Is there a complete gap above band 2 of an orthorhombic lattice with space group Pmn2₁?

An atom in the infinite continuum has H = −∇² + V with

V = 2 cos y + cos x sin y − 2 cos x cos z − sin y sin z.

The coordinates are the phases bᵢ·r of the cell's reciprocal basis, so ∇² = ∂x² + 1.5∂y² + 2∂z², with energies in units of ħ²b₁²/2m. Reciprocal vectors G = (h, j, l) have integer entries, and |G|² = h² + 1.5j² + 2l². Bound Δ = min E₃(k) − max E₂(k), over the whole Brillouin zone of the primitive cell.

Bounds are rounded outwards (lower ones down, upper ones up), and squared distances are rounded up. Percentages and bounds on Δ come from the printed numbers, unless marked “before rounding” or “by slope”.

Term by term V ≥ −(2×1 + 1×1 + 2×1 + 1×1) = −6, and subdividing the cell proves V ≥ v = −4.3. Treated as separate oscillators (uncertified), the wells give Δ ≈ 2.2.

well at (in units of π) | per primitive cell | V | curvatures κ | quanta √(2κ) | lowest level
(1, 0.82, 0.92) | 2 | −4.30 | 2.39, 2.46, 5.29 | 2.19, 2.22, 3.25 | −0.47

Symmetry and time reversal leave 1/8 of the zone, a polyhedron with corners Γ = (0, 0, 0), X = (1/2, 0, 0), Y = (0, 1/2, 0), Z = (0, 0, 1/2), S = (1/2, 1/2, 0), U = (1/2, 0, 1/2), T = (0, 1/2, 1/2) and R = (1/2, 1/2, 1/2), where |k|² ≤ 9/8. Plane waves up to a cutoff give upper bounds. On the rest H(k) ≥ d(G) = (|G| − |k|max)² − 4.3. If every d exceeds 0.6, subtracting Σ V|G⟩⟨G|V/(d − 0.6) over them (Schur) gives a lower matrix, whose levels below 0.6 are lower bounds at every k. Where a coarse search puts the edges, the two matrices give:

G² up to | waves | least d | E₂ at Y | E₃ at Γ
4.5 | 29 | (√5.5 − 1.06)² − 4.3 ≈ −2.6 | ≤ −0.513, no lower bound | ≤ 0.108, no lower bound
9 | 71 | (√9.5 − 1.06)² − 4.3 ≈ −0.2 | ≤ −0.728, no lower bound | ≤ −0.047, no lower bound
15.5 | 149 | (√16 − 1.06)² − 4.3 ≈ 4.3 | [−0.7595, −0.7530] | [−0.0570, −0.0540]
23.5 | 273 | (√24 − 1.06)² − 4.3 ≈ 10.4 | [−0.75518, −0.75505] | [−0.054841, −0.054823]

With 273 waves, the symmetry points and corners (not all listed) show that Δ ≤ −0.054 + 0.756 = 0.702:

k | levels for V = 0 | lower bands, roughly | E₂ | E₃
Γ | 0, 1 (×2) | −1.32 | [−0.769, −0.768] | [−0.055, −0.054]
X | 1/4 (×2), 7/4 (×4) | −1.13 | [−1.127, −1.126] | [0.540, 0.541]
Y | 3/8 (×2), 11/8 (×4) | −1.30 | [−0.756, −0.755] | [−0.030, −0.029]
Z | 1/2 (×2), 3/2 (×4) | −1.01 | [−1.013, −1.012] | [0.413, 0.414]
S | 5/8 (×4) | −1.10 | [−1.105, −1.104] | [0.466, 0.468]

In between, use that H(k) − |k|² is affine in k. Cut the domain into six cells and freeze the two lowest states of each centre. Their top Ritz value is at least E₂ and convex in k, so the corners prove E₂ ≤ −0.242:

corners | top Ritz value there
Γ, Z, T, R | −0.242, −0.834, −0.803, −0.661
Γ, Z, U, R | −0.352, −0.799, −0.817, −0.602
Γ, Y, T, R | −0.358, −0.531, −0.687, −0.668
Γ, Y, S, R | −0.406, −0.576, −0.973, −0.629
Γ, X, U, R | −0.503, −0.962, −0.772, −0.556
Γ, X, S, R | −0.465, −0.994, −0.961, −0.579

For E₃, cut the domain afresh, and in each cell add to the lower matrix a large multiple of the projector on the centre's two lowest states. That has rank two, so the least eigenvalue μ is still at most E₃. For any point c, μ − |k − c|² is concave in k, so its least value at the corners bounds the whole cell. With rounded entries this gives E₃ ≥ −0.530:

corners | μ there | c | squared distance to c | least difference
Γ, Z, T, R | −0.082, 0.340, 0.309, −0.169 | (0.27, 0.27, 0.27) | 0.329, 0.289, 0.259, 0.239 | −0.411
Γ, Z, U, R | −0.136, 0.245, −0.135, −0.140 | (0.25, 0.25, 0.25) | 0.282, 0.282, 0.282, 0.282 | −0.422
Γ, Y, T, R | −0.094, −0.067, 0.189, −0.220 | (0.28, 0.28, 0.28) | 0.353, 0.308, 0.248, 0.218 | −0.447
Γ, Y, S, R | −0.187, −0.158, 0.383, −0.240 | (0.26, 0.26, 0.26) | 0.305, 0.290, 0.280, 0.260 | −0.500
Γ, X, U, R | −0.226, 0.488, −0.167, −0.190 | (0.24, 0.24, 0.24) | 0.260, 0.270, 0.290, 0.305 | −0.495
Γ, X, S, R | −0.248, 0.483, 0.374, −0.234 | (0.25, 0.25, 0.25) | 0.282, 0.282, 0.282, 0.282 | −0.530

Conversely, E₂ ≥ −0.75518 at Y and E₃ ≤ −0.054823 at Γ, so Δ ≤ 0.700357. The slack is the distance to that, as a share of its size. Now bisect the worst cell repeatedly, each half keeping its parent's bound if that is better. Here the corner values and distances aren't rounded. For comparison, the last column uses only that √(E + 4.3) has slope at most 1 in k, with at least as many cells.

cells | max E₂ ≤ | min E₃ ≥ | Δ ≥ | slack | time | Δ ≥, by slope
6 + 6 | −0.242 | −0.522 | −0.280 | 140% | 1.1 s | −3.902
8 + 8 | −0.358 | −0.490 | −0.132 | 119% | 1.7 s | −3.761
40 + 40 | −0.659 | −0.135 | 0.524 | 25% | 13 s | −1.577
200 + 200 | −0.7480 | −0.0562 | 0.6918 | 1.2% | 54 s | −0.591
800 + 200 | −0.7549 | −0.0562 | 0.6987 | 0.24% | 82 s | −0.071

So 0.6987 ≤ Δ ≤ 0.700357, and the gap is complete. Before rounding, the cutoff's uncertainty in the two levels behind the upper bound makes up 8.8% of this interval. Discarding the cells whose bounds rule them out puts the maximum within 0.36 of Y, up to symmetry. The oscillator estimate is about 3.1 times the gap.

The same proof at other depths gives:

V scaled by | max E₂ | min E₃ | Δ
0.25 | [0.871, 0.892] | [0.688, 0.689] | [−0.204, −0.182]
0.5 | [0.419, 0.449] | [0.605, 0.614] | [0.156, 0.195]
0.75 | [−0.125, −0.114] | [0.325, 0.336] | [0.439, 0.461]
1 | [−0.75518, −0.7549] | [−0.0562, −0.054823] | [0.6987, 0.700357]

The gap opens between 0.25 and 0.5 times this depth.